Be³⁺ in a spherical cavity with a screening cloud and a Robin wall: Temple and Lehmann bounds

In atomic units, H = −½∇² − 4/r + 2 − (2/27)r² acts in the 3D continuum region r < 3, with ∂ψ/∂r = −½ψ at r = 3. The terms after the first two are the potential of a uniform cloud of charge −4 that fills the ball. Enclose E, the lowest level with ℓ = 3. Levels are counted within that sector.

Bounds, including intermediate ones, are rounded outwards (lower ones down, upper ones up). Gaps and percentages come from the printed numbers.

If E < ρ ≤ E₂, the second level, then (H − E)(H − ρ) ≥ 0. That gives Temple's E ≥ ⟨H⟩ − variance/(ρ − ⟨H⟩) whenever ⟨H⟩ < ρ. A polynomial with one node whose local energy Hψ/ψ is proved to exceed 3.67 shows that E₂ does too. Rounding down, take ρ = 3.6.

Put r = 3x and write the radial function as r³ f(x). On 0 < x < 1,
  Hf = [−x f″ − 8f′ − (24 − 36x + 12x³)f]/(18x).
The measure is x⁸ dx, and f needs f′(1) = −(9/2)f(1). The first three basis functions are
  f₁ = 11 − 9x,  Hf₁ = −(32/3)/x + 34 − 18x − (22/3)x² + 6x³
  f₂ = 13x − 11x²,  Hf₂ = −(52/9)/x − 19/3 + (122/3)x − 22x² − (26/3)x³ + (22/3)x⁴
  f₃ = 15x² − 13x³,  Hf₃ = −15 + (5/3)x + (142/3)x² − 26x³ − 10x⁴ + (26/3)x⁵
i, j | ⟨fᵢ, fⱼ⟩ | ⟨fᵢ, Hfⱼ⟩ | ⟨Hfᵢ, Hfⱼ⟩
1, 1 | 499/495 | 8981/6435 | 92944/45045
1, 2 | 201/220 | 175621/135135 | 3359921/1621620
2, 2 | 719/858 | 1012993/810810 | 18585253/8270262
1, 3 | 5/6 | 18212/15015 | 28474757/13783770
2, 3 | 281/364 | 431489/360360 | 197073389/82702620
3, 3 | 979/1365 | 399513/340340 | 38634709/14549535

Alone, f₁ has ⟨H⟩ = 8981/6487 ≈ 1.38446 and variance 0.1301. Subtracting 0.1301/2.216 ≈ 0.05871 gives E ≥ 1.3257.
The 2×2 secular equation ε² − 5.40921ε + 5.45210 ≈ 0 has roots 1.3398 and 4.0695 (rounded up), so E ≤ 1.3398. Lehmann's vector, which maximizes the Temple bound, is near
  f = 2f₁ − f₂ = 22 − 31x + 11x²,
  Hf = −(140/9)/x + 223/3 − (230/3)x + (22/3)x² + (62/3)x³ − (22/3)x⁴,
with ⟨H⟩ ≈ 1.343645 and variance 0.01474. Subtracting 0.01474/2.256 ≈ 0.006534 gives E ≥ 1.33711.
The 3×3 secular equation ε³ − 13.43315ε² + 47.13655ε − 41.41087 ≈ 0 has roots 1.3378, 3.6774 and 8.4181 (rounded up), so E ≤ 1.3378. Lehmann's vector is near
  f = 5f₁ − 4f₂ + f₃ = 55 − 97x + 59x² − 13x³,
  Hf = −(272/9)/x + 541/3 − 251x + (296/3)x² + (116/3)x³ − (118/3)x⁴ + (26/3)x⁵,
with ⟨H⟩ ≈ 1.340517 and variance 0.007328. Subtracting 0.007328/2.259 ≈ 0.003244 gives E ≥ 1.33727.

More polynomials close the gap, which is given relative to Δ = E₂ − E ≈ 2.33:
functions | Ritz upper | Temple with Ritz's vector | Lehmann lower | gap/Δ | seconds
1 | 1.385 | 1.325 | 1.325 | 0.026 | 0.001
2 | 1.3398 | 1.3338 | 1.3372 | 0.0011 | 0.002
3 | 1.33773 | 1.33704 | 1.33729 | 1.9e-4 | 0.004
4 | 1.337603 | 1.337568 | 1.337576 | 1.2e-5 | 0.005
6 | 1.337598983 | 1.337598961 | 1.337598966 | 7.3e-9 | 0.009

At ρ = 3.6, raising the lower bound from 1.33729 to 1.337598966 closes 70% of the 3-function gap.

The sector's lowest level of H + g/r is concave in g, with slope ⟨1/r⟩. Local-energy bounds put it above 1.380350 at g = 0.1, above 1.294770 at g = −0.1 and below 1.337599 at g = 0. The two chords give 0.42751 ≤ ⟨1/r⟩ ≤ 0.42829.